Temple's bound with a proved gap for a 12-site piece of the triangular lattice in the Hubbard model

The sites, with one orbital each, lie on a triangular grid:

 1   2
   3   4   5   6
 7       8   9
  10  11      12

The 17 nearest-neighbour bonds are 1–2–3–4–5–6, 8–9, 10–11, 1–3, 2–4, 3–7, 4–8, 5–8, 5–9, 6–9, 7–10, 8–11 and 9–12. The Hamiltonian is H = −t Σ hᵢⱼ + U Σ nᵢ↑nᵢ↓, where hᵢⱼ = Σσ (c†ᵢσ cⱼσ + h.c.) hops along a bond. Here t = −1 and U = 1.5, so energies are in units of |t|.

With five electrons and total spin 1/2, this finite lattice model has 8,580 multiplets, with energies E₀ ≤ E₁ ≤ …. We bound E₀ from both sides, using only products of the Hamiltonian with vectors.

Bounds are rounded outwards: lower ones (including Temple's ρ) down, and upper ones (the mean energies) up. Differences and percentages come from the printed numbers.

Temple's inequality says that a state with mean energy m and variance σ² gives E₀ ≥ m − σ²/(ρ − m), provided that m < ρ ≤ E₁. It follows from ⟨(H − E₀)(H − ρ)⟩ ≥ 0. A Ritz value for E₁ is an upper bound, so it can't serve as ρ. But the repulsion is positive, so no level Eⱼ falls as U grows, and at U = 0 all are known. The one-electron levels are −2.2811, −1.7797, −1.6524, −1.2245, −1, −0.5841, 0.0562, 0.3584, 0.8575, 1.4868, 2.4484 and 3.3145. Listing their occupations from the lowest up, the free doublets begin:

level | occupations | energy
E₀ | 221 | −9.7740
E₁ | 212 | −9.6467
E₂ | 2201 | −9.3461
E₃–E₄ | 2111 | −9.2188
E₅ | 122 | −9.1453
E₆ | 22001 | −9.1216
E₇ | 2021 | −9.0915
E₈–E₉ | 21101 | −8.9943
E₁₀ | 20201 | −8.8670

The free E₁ gives ρ = −9.647, but at U = 1.5 the best trial state has m = −9.110130, which is above it. So start from E₁₀ ≥ −8.867 and raise U in steps, with the start and the steps planned from the numerical low spectrum up to the final U. Eⱼ ≥ x means that at most j levels lie below x, so finding i of them in a window under x leaves at most j − i below the window, there and at all larger U. Residuals verify each value to 10⁻⁴ (0.3 s in all, without the planning).

U | known | eigenvalues found below that | conclusion
0.2 | E₁₀ ≥ −8.867 | −8.8717, −8.8864 | E₈ ≥ −8.887
0.35 | E₈ ≥ −8.887 | −8.8977, −8.9243, −8.9628, −9.0148, −9.0379 | E₃ ≥ −9.038
0.6 | E₃ ≥ −9.038 | −9.0442 | E₂ ≥ −9.045
1.35 | E₂ ≥ −9.045 | −9.0503 | E₁ ≥ −9.051

So ρ = −9.051 is valid at U = 1.5, whereas such a chain from E₅ or E₈ is estimated to end near −9.20 or −9.18. The trial states are Lanczos vectors grown from the free ground doublet, which has Σ⟨nᵢ↑nᵢ↓⟩ = 0.0126 + 0.0059 + 0.0775 + 0.1090 + 0.0768 + 0.0339 + 0.0268 + 0.1172 + 0.0739 + 0.0141 + 0.0298 + 0.0051 = 0.5826, and so m ≈ −9.7740 + 1.5×0.5826. The tridiagonal matrix begins with −8.90, −2.95, −2.20, 0.17, 2.57 on its diagonal and 0.93, 2.94, 3.82, 5.09 beside it. Lehmann's bound is Temple's for the vector of the same Krylov space that makes it highest. Widths are shares of the 0.210 that m gains in all.

Lanczos steps | m ≥ E₀ | σ² | ρ − m | Temple | width | Lehmann | width
0 | −8.900 | 0.874 | −0.151 | no bound | – | no bound | –
1 | −9.043 | 0.199 | −0.008 | no bound | – | no bound | –
2 | −9.0795 | 0.0942 | 0.0285 | −12.4 | 1581% | −11.51 | 1157%
3 | −9.0936 | 0.0547 | 0.0426 | −10.38 | 613% | −9.84 | 355%
4 | −9.1006 | 0.02326 | 0.0496 | −9.57 | 224% | −9.37 | 128%
6 | −9.1059 | 0.00698 | 0.0549 | −9.24 | 64% | −9.169 | 30%
8 | −9.107 | 0.00324 | 0.056 | −9.165 | 28% | −9.129 | 10%
10 | −9.1086 | 0.00189 | 0.0576 | −9.142 | 16% | −9.1184 | 4.7%
12 | −9.1091 | 0.000947 | 0.0581 | −9.126 | 8.0% | −9.1137 | 2.2%
15 | −9.1095 | 0.000571 | 0.0585 | −9.1193 | 4.7% | −9.1115 | 0.95%
20 | −9.10992 | 0.000369 | 0.05892 | −9.1162 | 3.0% | −9.11060 | 0.32%
25 | −9.11010 | 0.000083 | 0.05910 | −9.1116 | 0.71% | −9.11033 | 0.11%
30 | −9.110130 | 0.0000060 | 0.059130 | −9.11024 | 0.052% | −9.110168 | 0.018%

Taking E₀ ≈ −9.110130, after six steps the upper bound is off by 0.0042 and Temple's by 0.13. The inequality allows the admixed states to sit at ρ, 0.0591 above E₀, while their typical excitation energy σ²/(m − E₀) is 0.00698/0.0042 ≈ 1.7. The numerical E₁ ≈ −9.002 in place of ρ would narrow Temple's last bracket by a factor of 1.83. Temple's last bound is −9.11024, and Lehmann's best gives −9.110168 ≤ E₀ ≤ −9.110130. This doublet is nondegenerate, with the next at least 0.059130 higher.